A semiclassical series with a proved remainder for a deep well in three dimensions

(a) A particle in three dimensions has H = −∇² + V with V = g²F² and F = r³ + r (ħ²/2m = 1). E₀ is its lowest energy. Enclose E₀ for every g > 0.
(b) E₀ is its lowest energy with angular momentum ℓ = 2. The rest is as in (a).
(c) E₀ is its lowest energy with angular momentum ℓ = 3. The rest is as in (a).

Bounds are rounded outwards (lower ones down, upper ones up). Percentage gaps come from the rounded numbers as printed.

(a) The ground state has no node, so work among radial states. Here ∇²ψ = ψ″ + 2ψ′/r, with weight r².

If exp(−∫W) decays, E₀ lies between the extremes of the local energy U = V + div W − W², where div W = W′ + 2W/r. With W = gF + W₁, U = g(div F − 2FW₁) + A, where A = div W₁ − W₁². F grows while the corrections stay bounded, so the decay is assured.

Here div F = 5r² + 3, which is 3 where F = 0. W₁ = 5r/(2(r² + 1)) makes the bracket equal to that everywhere, and A = −15(r² − 2)/(4(r² + 1)²). Now
  (r² + 1)²(A + 3/8) = 3r⁴/8 − 3r² + 63/8 = (3/8)(r² − 4)² + 15/8 ≥ 0
  (r² + 1)²(15/2 − A) = 15r⁴/2 + 75r²/4 ≥ 0
so 3g − 3/8 ≤ E₀ ≤ 3g + 15/2.

Next add W₂/g, with W₂ = (A − 15/2)/(2F) = −15r(2r² + 5)/(8(r² + 1)³). Then U = 3g + 15/2 + B/g − W₂²/g², where B = div W₂ − 2W₁W₂ = 45(4r⁴ + 10r² − 5)/(8(r² + 1)⁴). Now
  (r² + 1)⁴(B + 225/8) = 225r⁸/8 + 225r⁶/2 + 765r⁴/4 + 675r²/4 ≥ 0
  (r² + 1)⁴(19/6 − B) = 19r⁸/6 + 38r⁶/3 − 7r⁴/2 − 523r²/12 + 751/24 = (r² − 1)²(19r⁴/6 + 19r² + 751/24) + r⁴/24 ≥ 0
  (r² + 1)⁶(7 − W₂²) = 7r¹² + 42r¹⁰ + 105r⁸ + 2015r⁶/16 + 555r⁴/16 − 2937r²/64 + 7 = (r² − 1/4)²(7r⁸ + 91r⁶/2 + 2037r⁴/16 + 747r²/4 + 2028/19) + (65025/4864)(r² − 8/51)² ≥ 0
so 3g + 15/2 − 225/(8g) − 7/g² ≤ E₀ ≤ 3g + 15/2 + 19/(6g).

The earlier formula gives the better upper bound at g = 4, 16 and 64. At three couplings, the best bounds on E₀ and their gap as a share of the energy itself are
g | lower | upper | numerical (uncertified) | gap
4 | 12.0 | 19.5 | 16.9 | 44%
16 | 53.71 | 55.50 | 54.32 | 3.3%
64 | 199.05 | 199.50 | 199.11 | 0.23%

(b) Writing ψ = r²Yf(r), with Y a spherical harmonic, makes f a radial function in 7 dimensions, with ∇²f = f″ + 6f′/r and weight r⁶.

If exp(−∫W) decays, E₀ lies between the extremes of the local energy U = V + div W − W², where div W = W′ + 6W/r.

Here div F = 9r² + 7, which is 7 where F = 0. W₁ = 9r/(2(r² + 1)) makes the bracket equal to that everywhere, and A = 9(r² + 14)/(4(r² + 1)²). Now
  (r² + 1)²A = 9r²/4 + 63/2 ≥ 0
  (r² + 1)²(63/2 − A) = 63r⁴/2 + 243r²/4 ≥ 0
so 7g ≤ E₀ ≤ 7g + 63/2.

Next add W₂/g, with W₂ = (A − 63/2)/(2F) = −9r(14r² + 27)/(8(r² + 1)³). Then U = 7g + 63/2 + B/g − W₂²/g², where B = div W₂ − 2W₁W₂ = 27(28r⁴ + 30r² − 63)/(8(r² + 1)⁴). Now
  (r² + 1)⁴(B + 851/4) = 851r⁸/4 + 851r⁶ + 1371r⁴ + 3809r²/4 + 1/8 ≥ 0
  (r² + 1)⁴(19/4 − B) = 19r⁸/4 + 19r⁶ − 66r⁴ − 329r²/4 + 1739/8 = (r² − 2)²(19r⁴/4 + 38r² + 401/8) + (135/8)(r² − 1)² ≥ 0
  (r² + 1)⁶(78 − W₂²) = 78r¹² + 468r¹⁰ + 1170r⁸ + 20991r⁶/16 + 3411r⁴/16 − 29097r²/64 + 78 = (r² − 1/4)²(78r⁸ + 507r⁶ + 11349r⁴/8 + 31833r²/16 + 139175/128) + 32(r² − 4523/8192)² + 605127/2097152 ≥ 0
so 7g + 63/2 − 851/(4g) − 78/g² ≤ E₀ ≤ 7g + 63/2 + 19/(4g).

The earlier formula gives the better upper bound at g = 8, 32 and 128. At three couplings, the best bounds on E₀ and their gap as a share of the energy itself are
g | lower | upper | numerical (uncertified) | gap
8 | 59.6 | 87.5 | 76.8 | 36%
32 | 248.7 | 255.5 | 250.9 | 2.7%
128 | 925.83 | 927.50 | 926.01 | 0.18%

(c) Writing ψ = r³Yf(r), with Y a spherical harmonic, makes f a radial function in 9 dimensions, with ∇²f = f″ + 8f′/r and weight r⁸.

If exp(−∫W) decays, E₀ lies between the extremes of the local energy U = V + div W − W², where div W = W′ + 8W/r.

Here div F = 11r² + 9, which is 9 where F = 0. W₁ = 11r/(2(r² + 1)) makes the bracket equal to that everywhere, and A = 33(r² + 6)/(4(r² + 1)²). Now
  (r² + 1)²A = 33r²/4 + 99/2 ≥ 0
  (r² + 1)²(99/2 − A) = 99r⁴/2 + 363r²/4 ≥ 0
so 9g ≤ E₀ ≤ 9g + 99/2.

Next add W₂/g, with W₂ = (A − 99/2)/(2F) = −33r(6r² + 11)/(8(r² + 1)³). Then U = 9g + 99/2 + B/g − W₂²/g², where B = div W₂ − 2W₁W₂ = 33(36r⁴ + 22r² − 99)/(8(r² + 1)⁴). Now
  (r² + 1)⁴(B + 409) = 409r⁸ + 1636r⁶ + 5205r⁴/2 + 6907r²/4 + 5/8 ≥ 0
  (r² + 1)⁴(5 − B) = 5r⁸ + 20r⁶ − 237r⁴/2 − 283r²/4 + 3307/8 = r²(r² − 5/2)²(5r² + 45) + (301/4)(r² − 704/301)² + 4175/2408 ≥ 0
  (r² + 1)⁶(175 − W₂²) = 175r¹² + 1050r¹⁰ + 2625r⁸ + 46199r⁶/16 + 6063r⁴/16 − 64569r²/64 + 175 = (r² − 1/4)²(175r⁸ + 2275r⁶/2 + 50925r⁴/16 + 17631r²/4 + 31296/19) + (3583449/4864)(r² − 592/1893)² ≥ 0
so 9g + 99/2 − 409/g − 175/g² ≤ E₀ ≤ 9g + 99/2 + 5/g.

The earlier formula gives the better lower bound at g = 8, and the better upper bound at g = 8, 32 and 128. At three couplings, the best bounds on E₀ and their gap as a share of the energy itself are
g | lower | upper | numerical (uncertified) | gap
8 | 72 | 122 | 103 | 49%
32 | 324.5 | 337.5 | 329.1 | 4.0%
128 | 1198.2 | 1201.5 | 1198.7 | 0.28%